Choosing moments to bound the energy of a C₉H₉ anion with one triangle in the Hubbard model

The neutral parent is C₉H₉, with the SMILES [CH2]C=CC1=CC1=CC=C. Its nine carbons, numbered in that order, have one π orbital each, and the nine bonds are 1–2–…–9 and 4–6. The Hamiltonian is H = −t Σ hᵢⱼ + U Σ nᵢ↑nᵢ↓, where hᵢⱼ = Σσ (c†ᵢσ cⱼσ + h.c.) hops along a bond. Here t = 1 and U = 2, so energies are in units of t.

E₀ is the lowest energy of this finite lattice model with 10 π electrons. Which of 10 families of constraints raise a lower bound on it most cheaply?

Bounds are rounded outwards (lower ones down, upper ones up). Unless stated otherwise, gaps and percentages come from the printed numbers.

The Hückel levels are −2.377, −1.532, −1.274, −0.347, 0, 1 (twice), 1.651 and 1.879, so 10 free electrons close a shell below a gap of 1.000, at a total of −11.06. With the interaction, the best determinant found gives E₀ ≤ −5.4021, and a Lanczos vector of spin 0 over 15,876 determinants gives E₀ ≤ −6.0219. Their difference, 0.6198, serves as the correlation energy.

A ground state makes the matrix ⟨A†B⟩ positive semidefinite for A, B in any list of operators, and has ⟨A†(Σnᵢ − 10)⟩ = 0, so the least ⟨H⟩ under these conditions is a lower bound. The first list has 1, cᵢσ, nᵢ, nᵢ↑nᵢ↓, cᵢ↑cᵢ↓, the spins Sᵢ and their adjoints. Averaging over spin rotations and the symmetry (1↔9, 2↔8, 3↔7, 4↔6) leaves 146 unknown moments, and the bound is −9.0090. No state has the optimal moments found. They make atom 2 empty, single and double with probabilities p₀ = 0.000, p₁ = 1.000 and p₂ = 0.000, for which Cauchy–Schwarz limits √(⟨h₁₂⟩² + ⟨h₂₃⟩²) to √(8p₁)(√p₀ + √p₂) = 0.00, yet they have √(1.657² + 1.070²) = 1.97.

At atom 4 the equations of motion are
  [c₄↑, H] = −c₃↑ − c₅↑ − c₆↑ + 2n₄↓c₄↑,
  [n₄↓c₄↑, H] = 2n₄↓c₄↑ − (n₄↓c₃↑ − S⁻₄c₃↓ + c†₃↓c₄↑c₄↓) − (n₄↓c₅↑ − S⁻₄c₅↓ + c†₅↓c₄↑c₄↓) − (n₄↓c₆↑ − S⁻₄c₆↓ + c†₆↓c₄↑c₄↓).
They suggest some of these 10 candidates, each taken together with adjoints, spin-rotated images and i ↔ j:
- Hubbard operators: nᵢ↓cᵢ↑ on the 9 atoms
- bond hops: c†ᵢσ cⱼσ′ on the 9 bonds
- bond pairs: cᵢσ cⱼσ′ on the 9 bonds
- spin-dressed electrons: Sᶻᵢcⱼ↑ + S⁻ᵢcⱼ↓ on the 9 bonds
- charge-dressed electrons: nᵢcⱼ↑ on the 9 bonds
- spin-3/2 operators: S⁺ᵢcⱼ↓ on the 9 bonds
- exchange operators: Sᵢ·Sⱼ on the 9 bonds
- distant charge dressings: nᵢcₖ↑ on the 8 pairs i, k two bonds apart
- distant pair dressings: c†ₖ↓cᵢ↑cᵢ↓ on the 8 pairs i, k two bonds apart
- three-site density matrices: ρ ⪰ 0 on the 9 connected triples

Each round tries every candidate left. The table gives the share of the remaining gap that it closes, and in brackets the moments that it adds. Of those that close at least 2% and a third of the round's largest share, the best per added moment is kept. A row ends when its family is kept. We stop after six rounds. Figures for sets whose bounds aren't printed use unrounded values.

candidate | round 1 | round 2 | round 3 | round 4 | round 5 | round 6
Hubbard operators | 86% (56)
bond hops | 85% (175) | 22% (166) | 7% (150) | 10% (122)
bond pairs | 38% (81) | 0% (72) | 0% (66) | 6% (50) | 3% (50) | 5% (50)
spin-dressed electrons | 0% (148) | 65% (194)
charge-dressed electrons | 48% (147) | 28% (193) | 26% (295) | 19% (241) | 12% (241)
spin-3/2 operators | 0% (100) | 0% (90) | 5% (53) | 0% (53) | 0% (53) | 0% (53)
exchange operators | 0% (82) | 0% (82) | <0.1% (80) | 0% (58) | 1% (83) | 1% (83)
distant charge dressings | 1% (124) | 12% (168) | 8% (283) | 7% (251) | 5% (242) | 10% (310)
distant pair dressings | 4% (116) | 9% (164) | 11% (263) | 10% (239) | 10% (237) | 17% (330)
three-site density matrices | 85% (340) | 59% (314) | 49% (261)

round | added | moments | largest block | seconds for the kept set | E₀ ≥ | gap/correlation energy
1 | Hubbard operators | 202 | 10 | 0.1 | −6.4376 | 67%
2 | spin-dressed electrons | 396 | 19 | 0.3 | −6.1675 | 23%
3 | three-site density matrices | 657 | 19 | 0.9 | −6.0960 | 12%
4 | bond hops | 779 | 19 | 1.2 | −6.0888 | 11%
5 | charge-dressed electrons | 1020 | 28 | 2.7 | −6.0810 | 9.5%
6 | distant pair dressings | 1350 | 36 | 4.9 | −6.0712 | 8.0%

The spin-dressed electrons work together with the Hubbard operators: they raise the bound by under 0.001 in round 1, but by 0.2701 in round 2. Once the Hubbard operators are in, the gain from bond hops falls from 2.543 to 0.089. Leaving one family out of the final set multiplies its gap by 2.3 (Hubbard operators), 2.0 (spin-dressed electrons), 1.52 (three-site density matrices), 1.02 (bond hops), 1.22 (charge-dressed electrons) and 1.20 (distant pair dressings).

Here are some uncertified moments of the optima found, beside the symmetry-averaged trial state's. Spin correlations are left out where the energy needn't fix them yet.

moment | round 1 | round 2 | round 6 | trial state
⟨n₁⟩ | 1.141 | 1.145 | 1.151 | 1.152
⟨n₂⟩ | 1.119 | 1.072 | 1.066 | 1.062
⟨n₃⟩ | 1.183 | 1.219 | 1.232 | 1.240
⟨n₄⟩ | 1.033 | 1.019 | 1.008 | 1.001
⟨n₅⟩ | 1.048 | 1.089 | 1.086 | 1.089
⟨n₁↑n₁↓⟩ | 0.197 | 0.226 | 0.238 | 0.241
⟨n₂↑n₂↓⟩ | 0.240 | 0.212 | 0.213 | 0.212
⟨n₃↑n₃↓⟩ | 0.254 | 0.306 | 0.323 | 0.332
⟨n₄↑n₄↓⟩ | 0.175 | 0.189 | 0.192 | 0.197
⟨n₅↑n₅↓⟩ | 0.134 | 0.198 | 0.206 | 0.223
⟨h₁₂⟩ | 1.478 | 1.510 | 1.525 | 1.548
⟨h₂₃⟩ | 1.057 | 1.044 | 1.016 | 0.995
⟨h₃₄⟩ | 1.206 | 1.268 | 1.291 | 1.300
⟨h₄₅⟩ | 0.990 | 0.983 | 0.991 | 1.012
⟨h₄₆⟩ | 0.705 | 0.684 | 0.704 | 0.689
⟨S₁·S₂⟩ | – | −0.372 | −0.368 | −0.377
⟨S₂·S₃⟩ | – | −0.169 | −0.140 | −0.130
⟨S₃·S₄⟩ | – | −0.238 | −0.232 | −0.230
⟨S₄·S₅⟩ | – | −0.148 | −0.140 | −0.131

The mean occupations per one-electron orbital, each rounded on its own, are:

level | round 1 | round 2 | round 6 | trial state
−2.377 | 1.995 | 1.968 | 1.968 | 1.969
−1.532 | 1.982 | 1.958 | 1.954 | 1.953
−1.274 | 1.972 | 1.947 | 1.947 | 1.944
−0.347 | 1.821 | 1.880 | 1.900 | 1.908
0.000 | 1.569 | 1.807 | 1.850 | 1.893
1.000 | 0.266 | 0.169 | 0.137 | 0.112
1.651 | 0.073 | 0.056 | 0.061 | 0.059
1.879 | 0.056 | 0.045 | 0.047 | 0.049

With the multipliers checked in interval arithmetic, the families kept give −6.0712 ≤ E₀ ≤ −6.0219. For other values of U, here is the bracket with the first list and Hubbard operators, and the share of it that one more family closes.

U | 1 | 4 | 8 | 16
E₀ ≤ | −8.371 | −2.200 | 3.461 | 12.510
E₀ ≥ | −8.493 | −3.166 | 2.044 | 10.912
bond hops | 13% | 20% | 12% | 5%
bond pairs | 0% | 0% | 0% | 0%
spin-dressed electrons | 67% | 61% | 62% | 64%
charge-dressed electrons | 38% | 24% | 32% | 48%
spin-3/2 operators | 0% | 0% | 0% | 0%
exchange operators | 0% | 0% | 0% | 0%
distant charge dressings | 18% | 7% | 6% | 6%
distant pair dressings | 12% | 6% | 3% | 2%
three-site density matrices | 52% | 67% | 78% | 88%